Delsarte–Yudin bounds for 65 particles on the sphere S⁶ with the flat-topped repulsion exp(−r³)

N = 65 classical particles lie on the unit sphere in ℝ⁷, and r is the chord between two. The energy E sums exp(−r³) over all 2080 pairs, and E₀ is its minimum. Particles may coincide.

Bounds are rounded outwards (lower ones down, upper ones up). Gaps and the slack on the trial come from the printed bounds.

Write exp(−r³) as f(t), with t = x·y = 1 − r²/2. The zonal polynomials of S⁶ are P₁ = t, P₂ = (7t² − 1)/6, P₃ = (3t³ − t)/2, P₄ = (33t⁴ − 18t² + 1)/16, P₅ = (143t⁵ − 110t³ + 15t)/48, … By the addition theorem, each structure factor S_k = 1 + (2/65) Σ_pairs P_k(t) is a sum of squares. For h = Σ c_k P_k,
E = 2112.5 c₀ − 32.5 h(1) + Σ_pairs (f − h) + 32.5 Σ_(k≥1) c_k S_k,
so E₀ ≥ 2112.5 c₀ − 32.5 h(1) if h ≤ f and c₁, c₂, … ≥ 0. Numerically f = 0.132 + 0.385 P₁ + 0.443 P₂ + 0.224 P₃ − 0.00845 P₄ − 0.0855 P₅ − 0.0579 P₆ + … The negative P₄ term rules out h = f.

Linear programs find h, and interval arithmetic proves h ≤ f. The dual optimum (uncertified) gives a particle w partners at each contact point t, and its first negative S_k shows the least degree worth trying next.
degree | t (w) with w ≥ 0.01 | f(t) | lower bound | next S_k ≤ −0.002 (k ≤ 14) | seconds
1 | −0.016 (64) | 0.055 | 115 | S₂ = −9.6 | 0.05
2 | −1 (7.5), 0.116 (56.5) | 0.0003, 0.095 | 174.7 | S₃ = −9.7 | 0.08
3 | −0.663 (12.2), 0.092 (49.3), 1 (2.5) | 0.002, 0.087, 1 | 221.48 | – | 0.06

The best of 300 descents puts the particles on 26 sites, to within r = 0.02: 14 sites holding 3, 11 sites holding 2 and 1 site holding 1. Between sites t runs from −0.651 to 0.412. Its S_k start 0.0019, 0.011, 0.075, 2.5, 5.1, 2.4. Its verified energy gives 221.48 ≤ E₀ ≤ 225.04. Random positions average 273.85, so the correlation energy (the amount that the upper bound saves) is 48.81. Relative to the correlation energy, the gap is 225% at degree 1, 103% at 2 and 7.3% at 3.

A short certificate is exactly
h = 0.12019 + 0.3456 P₁ + 0.3711 P₂ + 0.1631 P₃,
with h ≤ f proved on 20 subintervals. It has h(1) = 0.99999 against f(1) = 1, so E₀ ≥ 221.40. Its slack on the trial is 3.64. From unrounded values, the S_k supply 15.2% of that, including S₂ (3.6%) and S₃ (11.0%). The table shares out the rest, assigning the trial's pairs to the nearest local minimum of f − h.
t | P₁, P₂, P₃ | f | h | pairs | share of slack
−0.664 | −0.664, 0.348, −0.107 | 0.00231 | 0.00227 | 599 | 19.6%
0.092 | 0.092, −0.157, −0.045 | 0.08653 | 0.08649 | 1428 | 65.2%
1 | 1, 1, 1 | 1.00000 | 0.99999 | 53 | under 0.1%

The same h gives E₀ ≥ 0.060095N² − 0.499995N for every N.
N | lower | trial's sites × occupancy | upper
63 | 207.01 | 14×3 + 10×2 + 1×1 | 210.65
64 | 214.14 | 14×3 + 11×2 | 217.85
65 | 221.40 | 14×3 + 11×2 + 1×1 | 225.04
66 | 228.77 | 18×3 + 6×2 | 232.39
67 | 236.26 | 17×3 + 8×2 | 240.05

Must particles come close? If all pairs have r ≥ r₀, h ≤ f is only needed there, and degree 14 gives E ≥ 222.16 for r₀ = 0.1, E ≥ 223.87 for r₀ = 0.2 and E ≥ 226.15 for r₀ = 0.3. The last exceeds the upper bound, so every ground state has a pair with r < 0.3.